Exactly solvable pieces for the mixed-spin (1, 3/2) Heisenberg model on a bond-depleted face-centred cubic lattice, J = (1, 1, 1)

Spins 1 (A sites) and 3/2 (B sites) sit on an infinite face-centred cubic lattice with 1/6 of its bonds removed. Its 3D cell has four sites (A1, A2, B1, B2), and B2(0,1,0) is B2 shifted by (0,1,0) cells. Each cell's 20 bonds form three symmetry classes:
class 1, J₁ = 1: A1–B2, A1–B2(0,1,0), A1–B2(0,0,1), A1–B2(1,0,1), A2–B1, A2–B1(0,−1,0), A2–B1(0,0,−1), A2–B1(−1,0,−1) (making separate nets)
class 2, J₂ = 1: A1–A2, A1–A2(−1,0,0), A1–A2(0,0,1), A1–A2(0,−1,1) (making a connected net)
class 3, J₃ = 1: A1–B1, A1–B1(−1,0,0), A1–B1(0,−1,0), A1–B1(−1,−1,0), A2–B2, A2–B2(1,0,0), A2–B2(0,1,0), A2–B2(1,1,0) (making sheets)
H = Σ J Sᵢ·Sⱼ counts each bond once, with ħ = 1. Bound the ground-state energy per site, e.

Decimal bounds are rounded outwards (lower ones down, upper ones up). Gaps and percentages come from the printed numbers.

Let cₖ be the mean of ⟨S·S⟩ over class k. The classes have 2, 1 and 2 bonds per site, so e = 2c₁ + c₂ + 2c₃. An operator inequality on a small piece, averaged over its symmetry copies, constrains c₁, c₂ and c₃ in any state. Minimizing e under such constraints gives a lower bound. A piece's sites are numbered as listed, and a sum of spins shares its letter with its quantum number.

Single bonds allow −5/2 ≤ c₁, c₃ ≤ 3/2 for spins 1 and 3/2 and −2 ≤ c₂ ≤ 1 for spins 1 and 1, so e ≥ −12, with the optimum c = (−5/2, −2, −5/2).

Stars.
(a) On the eight-arm star {A1, B1, B2, B1(−1,0,0), B1(0,−1,0), B2(0,1,0), B2(0,0,1), B1(−1,−1,0), B2(1,0,1)}, K = S₂+…+S₉ and T = S₁+K give S₁·K = (1/2)T(T+1) − (1/2)K(K+1) − 1, with minimum −13 at (K, T) = (12, 11) (next −12 at (11, 10), then −11 at (10, 9)). Its bonds 1–3, 1–6, 1–7, 1–9 (class 1) and 1–2, 1–4, 1–5, 1–8 (class 3) give 4c₁ + 4c₃ ≥ −13, which the last optimum's −20 violates.
(b) On the twelve-arm star {A1, A2, A2(−1,0,0), A2(0,0,1), A2(0,−1,1), B1, B2, B1(−1,0,0), B1(0,−1,0), B2(0,1,0), B2(0,0,1), B1(−1,−1,0), B2(1,0,1)}, K = S₂+…+S₁₃ and T = S₁+K give S₁·K = (1/2)T(T+1) − (1/2)K(K+1) − 1, with minimum −17 at (K, T) = (16, 15) (next −16 at (15, 14), then −15 at (14, 13)). Its four class-1, four class-2 and four class-3 bonds give 4c₁ + 4c₂ + 4c₃ ≥ −17, which the last optimum's −28 violates.
By (a) and (b), e = (1/4)(4c₁ + 4c₃) + (1/4)(4c₁ + 4c₂ + 4c₃) ≥ −13/4 − 17/4 = −15/2, now at c = (−7/4, −1, −3/2).

Simplices.
(c) On the triangle {A1, A2, B1}, T = S₁+S₂+S₃ gives S₁·S₂ + S₁·S₃ + S₂·S₃ = (1/2)T(T+1) − 31/8, with minimum −7/2 at T = 1/2 (next −2 at 3/2, then 1/2 at 5/2). Its bonds 2–3 (class 1), 1–2 (class 2) and 1–3 (class 3) give c₁ + c₂ + c₃ ≥ −7/2, which the last optimum's −17/4 violates.
By (a) and (c), e = (1/4)(4c₁ + 4c₃) + (c₁ + c₂ + c₃) ≥ −13/4 − 7/2 = −27/4, now at c = (−7/4, −1/4, −3/2).

Complete multipartite pieces.
(d) On the braced square {A1, B1, A2, A2(0,0,1)}, K = S₃+S₄ and T = S₁+S₂+K give S₁·S₂ + S₁·K + S₂·K = (1/2)T(T+1) − (1/2)K(K+1) − 23/8, with minimum −11/2 at (K, T) = (2, 1/2) (next −4 at (2, 3/2), then −7/2 at (1, 1/2)). Its bonds 2–3, 2–4 (class 1), 1–3, 1–4 (class 2) and 1–2 (class 3) give 2c₁ + 2c₂ + c₃ ≥ −11/2, which the last optimum's −11/2 just meets.
They gain nothing, as c = (−7/4, −1/4, −3/2) still satisfies all 10 inequalities kept for these pieces. The others aren't listed here.

Pieces with weighted inner bonds.
(e) On the four-triangle windmill {B1, A1, A2, A1(1,0,0), A2(1,0,1), A1(0,1,0), A2(0,0,1), A2(0,1,0), A1(1,1,0)}, K = S₂+S₃, L = S₄+S₅, M = S₆+S₇, N = S₈+S₉, P = K+L+M+N and T = S₁+P give 4S₁·P + 3S₈·S₉ + 3S₆·S₇ + 3S₄·S₅ + 3S₂·S₃ = 2T(T+1) − 2P(P+1) + (3/2)N(N+1) + (3/2)M(M+1) + (3/2)L(L+1) + (3/2)K(K+1) − 63/2, with minimum −42 at (K, L, M, N, P, T) = (1, 1, 1, 1, 4, 5/2), (1, 1, 1, 2, 5, 7/2), (1, 1, 2, 2, 6, 9/2), (1, 2, 2, 2, 7, 11/2) and (2, 2, 2, 2, 8, 13/2) (next −39), up to swapping like groups of sites. Its four class-1, four class-2 and four class-3 bonds, counted with their weights, give 16c₁ + 12c₂ + 16c₃ ≥ −42, which the last optimum's −55 violates.
By (a) and (e), e = (1/6)(4c₁ + 4c₃) + (1/12)(16c₁ + 12c₂ + 16c₃) ≥ −13/6 − 7/2 = −17/3, now at c = (−3/2, 5/6, −7/4).

Trial states give upper bounds.
Put B1 and B2 down and A1 and A2 up in every cell. Then 8 of 8, 0 of 4 and 8 of 8 bonds are antiparallel, so c = (−3/2, 1, −3/2) and e ≤ −5.
On each antiparallel bond, with i up and j down, now apply exp(−2iθ SˣᵢSʸⱼ), and write s = sin θ, u = cos θ. These gates commute, and a partner of spin S shortens a site's mean spin by u^(2S). Summing 2S over a site's partners gives m = 24 (A1, A2) and 16 (B1, B2). With g = uᵐ⁻¹, a gated bond's ⟨S·S⟩ is multiplied by gᵢgⱼ + s(gᵢ + gⱼ), and any other's by u^(2S) for each partner that its ends don't share:
  c₁ = −(3/2)u³⁸ − (3/2)su¹⁵ − (3/2)su²³
  c₂ = u²⁴
  c₃ = −(3/2)u³⁸ − (3/2)su¹⁵ − (3/2)su²³
At s = 0.06, c ≈ (−1.57460, 0.95765, −1.57460) and e ≤ −5.3407.

Each row keeps the pieces above it, except in the last column. Gaps run from the exact fractions above to the −5.3407 of the gated state, relative to its magnitude.
pieces added | inequalities kept for these pieces (the strongest for each left side) | e ≥ | gap | e ≥ from these and single bonds
single bonds | 6 | −12.0000 | 125% | −12.0000
stars | 22 | −7.5000 | 40% | −7.5000
simplices | 1 | −6.7500 | 26% | −8.0000
complete multipartite pieces | 10 | −6.7500 | 26% | −7.1250
pieces with weighted inner bonds | 201 | −5.6667 | 6.1% | −5.7500
The last column also rests on:
  c₁ + 2c₂ + 2c₃ ≥ −11/2, from equal weights on the braced square {A1, B2, A2, A2(−1,0,0)}
  4c₁ + 4c₃ ≥ −14, from equal weights on the complete bipartite graph of 2 + 4 sites {A1, A2, B1, B2, B1(0,−1,0), B2(0,1,0)}
  for simplices, e = (−c₂) + 2(c₁ + c₂ + c₃) ≥ −1 − 7 = −8
  for complete multipartite pieces, e = (1/4)(2c₁ + 2c₂ + c₃) + (1/4)(c₁ + 2c₂ + 2c₃) + (5/16)(4c₁ + 4c₃) ≥ −11/8 − 11/8 − 35/8 = −57/8
  for pieces with weighted inner bonds, e = (1/2)(−c₂) + (1/8)(16c₁ + 12c₂ + 16c₃) ≥ −1/2 − 21/4 = −23/4
Of the inequalities kept in all rows together, 227 aren't printed above, as no bound in the table needs them.

So −5.6667 ≤ e ≤ −5.3407. The gated state leaves slack 0.4032 in (a) and 3.1046 in (e). Multiplied by 1/6 and 1/12, that is 21% and 79% of the gap of 0.3260. With e ≤ −5.3407, single bonds and the lettered inequalities force c₁ ≤ −0.261; c₂ ≥ 0.181; c₃ ≤ −0.261.

Varying J₃ alone also uses:
  4c₃ ≥ −7, from equal weights on the four-arm star {A1, B1, B1(−1,0,0), B1(0,−1,0), B1(−1,−1,0)}
  4c₁ ≥ −7, from equal weights on the four-arm star {A1, B2, B2(0,1,0), B2(0,0,1), B2(1,0,1)}
  12c₁ + 12c₂ + 8c₃ ≥ −27, from weights 3 (1–2, 1–3, 1–4, 1–5, 1–6, 1–7, 1–8, 1–9) and 1 (2–4, 2–5, 3–4, 3–5, 6–8, 6–9, 7–8, 7–9) on the 9-site piece {A1, A2, A2(−1,0,0), B2, B2(0,1,0), A2(0,0,1), A2(0,−1,1), B2(0,0,1), B2(1,0,1)}
  16c₁ + 16c₂ + 8c₃ ≥ −34, from weights 4 (1–2, 1–3, 1–4, 1–5, 1–6, 1–7, 1–8, 1–9) and 1 (2–4, 2–5, 3–4, 3–5, 6–8, 6–9, 7–8, 7–9) on the 9-site piece {A1, A2, A2(−1,0,0), B2, B2(0,1,0), A2(0,0,1), A2(0,−1,1), B2(0,0,1), B2(1,0,1)}
  20c₁ + 20c₂ + 8c₃ ≥ −43, from weights 5 (1–2, 1–3, 1–4, 1–5, 1–6, 1–7, 1–8, 1–9) and 1 (2–4, 2–5, 3–4, 3–5, 6–8, 6–9, 7–8, 7–9) on the 9-site piece {A1, A2, A2(−1,0,0), B2, B2(0,1,0), A2(0,0,1), A2(0,−1,1), B2(0,0,1), B2(1,0,1)}
The bound is then a broken line:
J₃ | optimal c | e ≥
0 to 1/5 | (−7/4, −1, 3/2) | −9/2 + 3J₃
1/5 to 1/4 | (−7/4, −1/2, 1/4) | −4 + (1/2)J₃
1/4 to 1/3 | (−7/4, 0, −3/4) | −7/2 − (3/2)J₃
1/3 to 2/3 | (−7/4, 1/6, −1) | −10/3 − 2J₃
2/3 to 1 | (−7/4, 5/6, −3/2) | −8/3 − 3J₃
1 to 2 | (−3/2, 5/6, −7/4) | −13/6 − (7/2)J₃